Ground-state bootstrap of coupled anharmonic modes

On the whole of ℝ², with ħ = 1, H = ½(p_x² + p_y²) + V and
  V = 0.25x⁴ − y² + y⁴ − 0.25x²y + 2x²y².
Bound the ground energy E₀ on both sides.

Bounds, including derived ones, are rounded outwards (lower ones down, upper ones up). Widths, growth factors and percentages come from the printed numbers, and keep two significant digits.

The ground state is invariant under x → −x. The partial derivatives of V are
  V_x = x³ + 4xy² − 0.5xy
  V_y = 4x²y + 4y³ − 0.25x² − 2y
Stationarity, ⟨[H, O]⟩ = 0, gives
  O = xp_x: ⟨p_x²⟩ = ⟨x⁴⟩ + 4⟨x²y²⟩ − 0.5⟨x²y⟩
  O = yp_y: ⟨p_y²⟩ = 4⟨x²y²⟩ + 4⟨y⁴⟩ − 0.25⟨x²y⟩ − 2⟨y²⟩
  O = p_y: 4⟨x²y⟩ + 4⟨y³⟩ − 0.25⟨x²⟩ − 2⟨y⟩ = 0
So E₀ = ⟨ε⟩, with ε = 0.75x⁴ + 6x²y² + 3y⁴ − 0.625x²y − 2y².

Every state has ⟨O†O⟩ ≥ 0, and the ground state also has ⟨O†[H, O]⟩ ≥ 0, as O cannot lower its energy. For O = ∂_x + W, with a polynomial W, these are ⟨P⟩ ≥ 0 and ⟨N⟩ ≥ 0, where
  P = xV_x + W² − W_x, N = ½V_xx − 2WV_x + 0.5|∇W|², and likewise in the other variables.

From below:
  O = ∂_x + 1.2x − 0.2xy: P₁ = x⁴ + 4.04x²y² − 0.98x²y + 1.44x² + 0.2y − 1.2
  O = ∂_y − 0.1 + y + 0.1y²: P₂ = 4x²y² + 4.01y⁴ − 0.25x²y + 0.2y³ − 1.02y² − 0.4y − 0.99
  ε − 0.5P₁ − 0.5P₂ = 0.25x⁴ + 1.98x²y² + 0.995y⁴ − 0.01x²y − 0.1y³ − 0.72x² − 1.49y² + 0.1y + 1.095
This equals 0.5 + 1.02x²y² + vᵀGv, where the positive pivots of G's Gaussian elimination show that it is a sum of squares:
  v = (y², x², y, 1), G = [0.995, 0.48, −0.05, −0.76; 0.48, 0.25, −0.005, −0.36; −0.05, −0.005, 0.03, 0.05; −0.76, −0.36, 0.05, 0.595], pivots ≈ 1.0, 0.018, 0.0077, 0.0089
Hence E₀ ≥ 0.5.

From above:
  O = ∂_x + 2.1x: N₃ = −4.2x⁴ − 16.8x²y² + 2.1x²y + 1.5x² + 2y² − 0.25y + 2.205
  O = ∂_y + 3y: N₄ = −24x²y² − 24y⁴ + 1.5x²y + 2x² + 18y² + 3.5
  −ε − 0.22N₃ − 0.15N₄ − 0.03V_y = 0.174x⁴ + 1.296x²y² + 0.6y⁴ − 0.182x²y − 0.12y³ − 0.6225x² − 1.14y² + 0.115y − 1.0101
This equals −1.6 + Σ vᵀGv:
  v = (y², x², y, 1), G = [0.6, 0.318, −0.06, −0.58; 0.318, 0.174, −0.032, −0.31485; −0.06, −0.032, 0.02, 0.0575; −0.58, −0.31485, 0.0575, 0.5899], pivots ≈ 0.60, 0.0055, 0.014, 0.019
  v = (xy, x), G = [0.66, −0.059; −0.059, 0.0072], pivots ≈ 0.66, 0.0019
Hence E₀ ≤ 1.6.

Give weight 1 to x and y and weight 2 to each momentum. Both conditions, for all O up to a total weight, and stationarity, for products of two such O, form a semidefinite program in the moments. Its least and greatest ⟨H⟩ bound E₀, and its duals are checked exactly. The width between the bounds is relative to the zero-point energy, E₀ − min V ≈ 1.26.

constraints | free moments | lower | upper | width | seconds
⟨V⟩ with position moments only | 8 | −0.2501 | none | — | 0.01
weight 2, without ⟨O†[H, O]⟩ ≥ 0 | 7 | 0.54 | none | — | 0.01
weight 2 (8 operators) | 10 | 0.54 | 1.56 | 0.81 | 0.02
weight 3 (16 operators) | 20 | 0.9993 | 1.080 | 0.064 | 0.04
weight 4 (30 operators) | 30 | 1.005757 | 1.0076 | 0.0015 | 0.1
weight 5 (50 operators) | 48 | 1.00579657 | 1.0058008 | 3.4×10⁻⁶ | 0.4
weight 6 (80 operators) | 65 | 1.00579671 | 1.00579676 | 4.0×10⁻⁸ | 2

Trial states give E₀ ≤ 1.023 (Hartree product) and E₀ ≤ 1.00579672 (44 oscillator states a variable). The bootstrap's upper bound passes the first at weight 4.

With constraints left out at weight 4, each bound's distance from the opposite end of the best interval, [1.00579671, 1.00579672], grows by the factor in brackets:

restriction | lower | upper
no product of two momenta | 1.00543 (×9.2) | 1.0076 (×1.0)
no O above weight 2 mixes variables | 0.987 (×470) | 1.101 (×53)
⟨O†[H, O]⟩ ≥ 0 only to weight 3, stationarity kept | 0.9993 (×160) | 1.080 (×41)
no O of weight 4 acts on x | 1.0035 (×58) | 1.053 (×26)
no O of weight 4 acts on y | 1.0009 (×120) | 1.078 (×40)

The same constraints bound other means. The further columns are uncertified.

mean of | certified at weight 4 | a loose optimum at weight 2, without ⟨O†[H, O]⟩ ≥ 0 | Hartree product state
y | [0.0284, 0.0307] | 0.018 | 0.033
x² | [0.3495, 0.3509] | 0.42 | 0.34
y² | [0.3170, 0.3197] | 0.52 | 0.31
x²y² | [0.09564, 0.09649] | 0.00013 | 0.11
x⁴ | [0.3503, 0.3529] | 0.61 | 0.32
p_x² | [0.7283, 0.7298] | 0.60 | 0.74

The covariance of x² and y² is in [−0.0166, −0.0143], so they are anticorrelated. O = x + 0.03xy − 0.03x³ − 0.1xy² has zero mean, ⟨O[H, O]⟩ ≤ 0.4434 and ⟨O²⟩ ≥ 0.3117, so E₁ − E₀ ≤ 1.423 (diagonalization gives 1.417). A Gaussian with variances 0.34 and 0.29, centred at (0, 0.03), gives E₀ ≤ 1.0437, above the best upper bound by 3.0% of the zero-point energy.